A renormalized lower bound for a spin-½ chain with XZ, ZX, YY and X terms

Each site n ∈ ℤ has a spin ½, with Pauli matrices Xₙ, Yₙ, Zₙ, and

H = Σₙ [−XₙZₙ₊₁ − ZₙXₙ₊₁ − 0.75 YₙYₙ₊₁ + Xₙ].

Bound the ground-state energy per site, e, by consistent marginals that a matrix-product tensor compresses.

Bounds are rounded outwards (lower ones down, upper ones up). Gaps come from the printed numbers.

Take the matrix-product state with A(↑) = [[−3, 3], [−3, 0]] and A(↓) = [[6, 1], [−1, 0]]. On the entries 11, 12, 22 of a symmetric M, its transfer map M → ΣAMAᵀ is [[45, −6, 10], [3, −10, 0], [10, 0, 0]], with leading eigenvalue 46.82. Contracting with the left and right fixed points [[0.824, −0.044], [−0.044, 0.176]] and [[0.824, 0.044], [0.044, 0.176]] (shown rounded) gives ⟨XₙZₙ₊₁⟩ = 0.60754, ⟨ZₙXₙ₊₁⟩ = 0.60754, ⟨YₙYₙ₊₁⟩ = 0.38688 and ⟨Xₙ⟩ = −0.62093, so e ≤ −2.1261. Bond dimension χ = 16 gives e ≤ −2.139335. The best product state found has −1.760173, which puts the correlation energy at about 0.379162. Gaps to −2.139335, in brackets below, are fractions of that.

Minimizing the energy over density matrices of a window whose left and right marginals agree gives e ≥ −2.892 on 2 sites (199%), −2.186 on 3 (12%), −2.175 on 4 (9.4%), −2.1424 on 5 (0.81%), −2.1422 on 6 (0.76%) and −2.13962 on 7 (0.075%), the last in 3 s.

Beyond six sites, keep only ω = (1⊗W⊗1)ρ(1⊗W⊗1)ᵀ, of side 4χ², where W sends the inner spins to the product of their matrices: ↑↑ → [[0, −9], [9, −9]], ↑↓ → [[−21, −3], [−18, −3]], ↓↑ → [[−21, 18], [3, −3]], ↓↓ → [[35, 6], [−6, −1]], and so on. If R and L multiply in one more spin's matrix on the right and on the left, the next length's ω′ ⪰ 0 has tr_right ω′ = (1⊗R)ω(1⊗R)ᵀ and tr_left ω′ = (L⊗1)ω(L⊗1)ᵀ. The true state meets all these conditions whatever the tensor, so each entry below is a lower bound on e. A column ends when it stalls, closes the gap or grows costly.

sites | side of ρ | the tensor above | a χ = 3 tensor with energy −2.13835 | a χ = 4 tensor with energy −2.139317
8 | 256 | −2.13964 (0.080%), 0.3 s | −2.13962 (0.075%), 0.7 s | −2.13962 (0.075%), 3 s
12 | 4096 | −2.13956 (0.059%), 0.5 s | −2.139418 (0.022%), 2 s | −2.139345 (0.0026%), 15 s
16 | 65536 | −2.13956 (0.059%), 0.7 s | −2.139418 (0.022%), 2 s | −2.139342 (0.0018%), 29 s
24 | 2²⁴ | not run | not run | −2.139342 (0.0018%), 57 s

Compression leaves a gap of 0.000007 at best in this table, 41 times smaller than the 0.000285 of seven full sites. A random χ = 2 tensor gives −2.13958 (0.065%) on 12 sites. Altogether −2.139342 ≤ e ≤ −2.139335. The lower bound comes from the table's entry for 16 sites and χ = 4, and the upper from the state with χ = 16, by separate certificates that are not printed.

uncertified mean | optimum on 16 sites, χ = 4 | a trial state of large χ
XₙZₙ₊₁ | 0.6032 | 0.6032
ZₙXₙ₊₁ | 0.6032 | 0.6032
YₙYₙ₊₁ | 0.3920 | 0.3920
Xₙ | −0.6389 | −0.6389